Hydrogen in a hard sphere with an electric field

In atomic units and without spin, H = ½p² − 1/r + 0.8z in the continuum ball r < 2, with ψ = 0 at its wall. Enclose E, the lowest level with L_z = 1. Levels are counted within that sector.

Bounds are rounded outwards (lower ones and floors down, upper ones up). Gaps come from the printed numbers.

Split off U = 0.8z, which is at least −1.6 in the ball. The rest separates, and local energies bound its first levels:
level | orbital | at least | with U = −1.6
1 | 2p | 1.576 | −0.024
2 | 3d | 3.327 | 1.727
3 | 4f | 5.342 | 3.742

Try f = r(2 − r)Y(1, 1), where Y(ℓ, m) are normalized spherical harmonics with Condon–Shortley signs.
  zY(1, 1) = r[(√5/5)Y(2, 1)], and ⟨r⟩ = 5/4.
With ⟨½p²⟩ = 21/8 and ⟨1/r⟩ = 7/8, E ≤ 2.625 − 0.875 ≤ 1.750, and the variance is 2.401. Temple's bound E ≥ ⟨H⟩ − variance/(ρ − ⟨H⟩) needs a floor ρ under level 2 but above ⟨H⟩, and 1.727 is too low.

To raise it, replace U by sU − 1.6(1 − s), so that every level rises with s. A floor ρ for one level then stays valid at larger s. There, each negative root of (H − ρ)v = μ(H − ρ)²v in a basis gives a floor ρ + 1/μ for one of the levels below (Lehmann). With 105 polynomials, and each s chosen beforehand from their Ritz values:
s | floor used | new floors, from level 1 | seconds, given the matrices
1 | 3.742 for level 3 | 1.475, 3.292 | 0.005
With ρ = 3.292 as the floor for level 2, the single function f gives E ≥ 1.7500 − 2.401/1.542 ≥ 0.1. Four orthogonal functions, each normalized, do better:
function | row of H | row of H² | coefficient
r(2 − r)Y(1, 1) | 1.7500, 0.9682, 0.4619, 0 | 5.4633, 15.0101, 2.7713, 1.4207 | 50
r(2 − r)(r − 5/4)Y(1, 1) | 0.9682, 7.0500, 0.2147, 0.3955 | 15.0101, 84.3525, 3.5777, 8.4801 | −9
r²(2 − r)Y(2, 1) | 0.4619, 0.2147, 3.7500, 1.8094 | 2.7713, 3.5777, 23.2085, 50.4663 | −5
r²(2 − r)(r − 7/5)Y(2, 1) | 0, 0.3955, 1.8094, 11.1310 | 1.4207, 8.4801, 50.4663, 231.1546 | 1
That mixture has ⟨H⟩ ≈ 3942.711/2607 ≈ 1.5124, ⟨H²⟩ ≈ 6214.1878/2607 ≈ 2.3837 and variance 0.0963, so 1.458 ≤ E ≤ 1.513.

Lehmann's lower bound is Temple's for the best mixture. Here it and Ritz's upper bound use polynomials in r, x, y and z that vanish at the wall, and Δ ≈ 1.82 is the distance to level 2.
degree | functions | Lehmann from 1.727 | Lehmann from 3.292 | Ritz | gap/Δ | seconds, given the matrices
2 | 1 | no bound | 0.1 | 1.8 | 0.93 | 0.004
3 | 3 | 0.67 | 1.456 | 1.501 | 0.025 | 0.004
4 | 6 | 1.398 | 1.4689 | 1.4764 | 0.0041 | 0.004
5 | 10 | 1.4660 | 1.47494 | 1.47516 | 1.2e-4 | 0.004
6 | 15 | 1.47472 | 1.475073 | 1.475088 | 8.2e-6 | 0.004
8 | 28 | 1.47508506 | 1.475085494 | 1.475085562 | 3.7e-8 | 0.004

The best function has ⟨z⟩ ≈ −0.249 (f has 0), and its largest weights are 0.9454 on Y(1, 1), 0.0536 on Y(2, 1), 9.3e-4 on Y(3, 1) and 7.3e-6 on Y(4, 1) (uncertified).

Scaling the applied field:
factor | steps in s | level 2's floor before | after | lower | upper
0.1 | 0 | 3.167 | 3.167 | 1.57499 | 1.57500
0.3 | 1 | 2.847 | 3.324 | 1.56681 | 1.56682
0.7 | 1 | 2.207 | 3.310 | 1.52618 | 1.52619
1 | 1 | 1.727 | 3.292 | 1.47508 | 1.47509
1.3 | 1 | 1.247 | 3.169 | 1.40710 | 1.40711